Delsarte–Yudin and Cohn–Woo three-point bounds for 26 particles on the sphere S³ with the exponential repulsion exp(−4r)

N = 26 classical particles lie on the unit sphere in ℝ⁴, and r is the chord between two. The energy E sums exp(−4r) over all 325 pairs, and E₀ is its minimum.

Bounds are rounded outwards (lower ones down, upper ones up). The percentages that pairs and triples leave or close come from the printed bounds, and shares of the slack are rounded so that they add up.

Write exp(−4r) as f(t), with t = x·y = 1 − r²/2. The zonal polynomials of S³ are P₁ = t, P₂ = (4t² − 1)/3, P₃ = 2t³ − t, P₄ = (16t⁴ − 12t² + 1)/5, P₅ = (16t⁵ − 16t³ + 3t)/3, P₆ = (64t⁶ − 80t⁴ + 24t² − 1)/7, … By the addition theorem, each structure factor S_k = 1 + (1/13) Σ_pairs P_k(t) is a sum of squares. For h = Σ c_k P_k,
E = 338 c₀ − 13 h(1) + Σ_pairs (f − h) + 13 Σ_(k≥1) c_k S_k,
so E₀ ≥ 338 c₀ − 13 h(1) if h ≤ f and c₁, c₂, … ≥ 0.

Where should h touch f? The uniform moments are ⟨t^j⟩ = 0, 1/4, 0, 1/8, 0, 5/64, … If S₁ to S_m vanished, a particle's 25 partners would have Σ t^j = 26⟨t^j⟩ − 1 = −1, 11/2, −1, 9/4, −1, 33/32, … up to j = m. Rule m, the Gauss or Radau quadrature for these sums, puts w partners at each root t of a polynomial. As f's derivatives are nonnegative, its Hermite interpolant there is an h ≤ f. Each has c_k ≥ 0, and proves E₀ ≥ 13 Σ w f. The last column is the rule's own 1 + Σ w P_(m+1)(t), which no real configuration can make negative. All entries are calculated from the unrounded t and w.
m | polynomial | t (w) | f(t) | lower bound | S_(m+1)
1 | 25t + 1 | −1/25 (25) | 0.003123 | 1.01 | −7.3
2 | (t + 1)(16t − 3) | −1 (4.79), 3/16 (20.21) | 0.0003355, 0.006103 | 1.624 | −7.3
3 | 14t² + 2t − 3 | −0.540 (11.66), 0.397 (13.34) | 0.0008942, 0.01237 | 2.279 | −3.0
4 | (t + 1)(18t² − 2t − 3) | −1 (1.53), −0.356 (12.68), 0.468 (10.8) | 0.0003355, 0.001376, 0.01612 | 2.495 | −1.9
5 | 12t³ + 6t² − 4t − 1 | −0.789 (4.23), −0.211 (11.32), 1/2 (9.45) | 0.0005180, 0.001977, 0.01832 | 2.5705 | 1.2
At m = 6, the rule has a root outside (−1, 1). Rule 5 has S₇ = 4.3, S₈ = 0.32, S₉ = −1.2, S₁₀ = 1.4, S₁₁ = 0.96. Imposing S_k ≥ 0 up to k = 20 gives 2.5780.

For an explicit h of degree 5, round the nodes to −0.8, −0.8, −0.2, −0.2, 0.5, 0.5 (doubled where h is tangent). Calculated unrounded and shown to 6 decimals, f's divided differences are
order 0: 0.000506, 0.000506, 0.002036, 0.002036, 0.018316, 0.018316
order 1: 0.001066, 0.00255, 0.005257, 0.023257, 0.073263
order 2: 0.002474, 0.004511, 0.025714, 0.071437
order 3: 0.003395, 0.01631, 0.065319
order 4: 0.009934, 0.037699
order 5: 0.021357
h = 0.000506 + 0.001066(t + 0.8) + 0.002474(t + 0.8)² + 0.003395(t + 0.8)²(t + 0.2) + 0.009934(t + 0.8)²(t + 0.2)² + 0.021357(t + 0.8)²(t + 0.2)²(t − 0.5)
= 0.003357 + 0.008592t + 0.014437t² + 0.030098t³ + 0.04197t⁴ + 0.021357t⁵
= 0.012213 + 0.030316 P₁ + 0.034436 P₂ + 0.025728 P₃ + 0.013116 P₄ + 0.004005 P₅.
Here f − h = (t + 0.8)²(t + 0.2)²(t − 0.5)² f⁽⁶⁾(ξ)/720 ≥ 0, h(1) = 0.11981 and E₀ ≥ 2.570.

Could real particles follow rule 5? Call its shells A, B, C. The polynomials ℓ_a = Σ ℓ_ak P_k that are 1 on shell a and 0 on the others are 0.194 − 0.388 P₁ + 1.008 P₂, 0.3515 − 0.7029 P₁ − 1.8262 P₂, 0.4545 + 1.0909 P₁ + 0.8182 P₂. Sums of their products would be uniform averages, so a pair in shell c, at t, would carry 26 Σ ℓ_ak ℓ_bk P_k(t)/n_k − ℓ_a(1)δ_bc − ℓ_b(1)δ_ac triangles with the other sides a and b, where n_k = 1, 4, 9 counts harmonics. The table uses the unrounded t and ℓ, and takes each triangle on one of its sides.
ab on c | Gram determinant | count
AA on A | −1.847 | 0.035
AB on A | −0.552 | −0.086
AC on A | 0.128 | 3.281
BB on A | 0.218 | 5.458
BC on A | 0.25 | 5.944
CC on A | −0.516 | 0.23
BB on B | 0.847 | 4.25
BC on B | 0.705 | 4.025
CC on B | 0.35 | 3.208
CC on C | 0.5 | 4.512
The count is negative for AB on A. The count is positive, although a negative determinant forbids the triangle, for AA on A and CC on A.

For three distinct particles x, y, z let u = x·y, v = x·z, p = y·z − uv and q = (1 − u²)(1 − v²). The zonal polynomials of the azimuths about x become Q₀ = 1, Q₁ = p, Q₂ = (3p² − q)/2, Q₃ = (5p³ − 3pq)/2, Q₄ = (35p⁴ − 30p²q + 3q²)/8, Q₅ = (63p⁵ − 70p³q + 15pq²)/8, … Averaged over triples, M_k[i, j] = 24⟨u^i v^j Q_k⟩ + ⟨u^(i+j) (1 − u²)^k⟩ is positive semidefinite, by the same addition theorem, and the Gram determinant requires q ≥ p². A semidefinite program adds this up to total degree D, and interval arithmetic verifies its bound.
D | moments | nearest shells t (w) with w > 0.06, uncertified | lower bound | seconds
10 | 66 | −0.82 (3.4), −0.39 (5.2), −0.11 (7.3), 0.51 (9.1) | 2.5781 | 0.4
12 | 101 | …, −0.41 (4.3), −0.16 (7.2), 0.04 (1), 0.48 (4.6), 0.52 (4.6) | 2.5810 | 0.7
14 | 146 | …, −0.61 (1.6), −0.31 (6), −0.09 (5.3), 0.4 (1.4), 0.52 (7.9) | 2.5853 | 5.4
16 | 203 | …, −0.38 (3.4), −0.21 (6.2), 0.03 (2.3), 0.42 (2.4), 0.53 (6.8) | 2.5892 | 33

The best of 1000 numerical descents has, numerically, 2 kinds of site (24 + 2), with t from −1 to 0.564. Its verified energy gives 2.5892 ≤ E₀ ≤ 2.6040. Pairs alone leave 1.0% of the upper bound. Triples close 0.4% of that at D = 10, 11.5% at D = 12, 28.1% at D = 14 and 43.1% at D = 16, leaving 0.57%.

At D = 14 the gain over pairs (uncertified) falls to 85% without M₀, 2% without M₁, 30% without M₂, 54% without M₃, 95% without M₄ and 81% without M₅. It stays above 95% without q ≥ p². These tests don't cover the other constraints. At D = 16, S₁ to S₉ are 0, 0.00061, 0, 0.0057, 0.00035, 1.8, 3.2, 0.45, 0.15 in the relaxed optimum (where 0 means under 10⁻⁴) and 0, 0.0057, 0, 0.038, 0, 1.9, 2.9, 0.71, 0.010 in the trial. On the trial, the certificate's slack comes from penalized triangles (25%), M₁ (15%), M₅ (15%), M₃ (14%), M₂ (11%), M₄ (9%) and smaller terms (11%). No pair's slack can exceed the gap, so interval bounds on it show that a ground state has every r ≥ 0.32.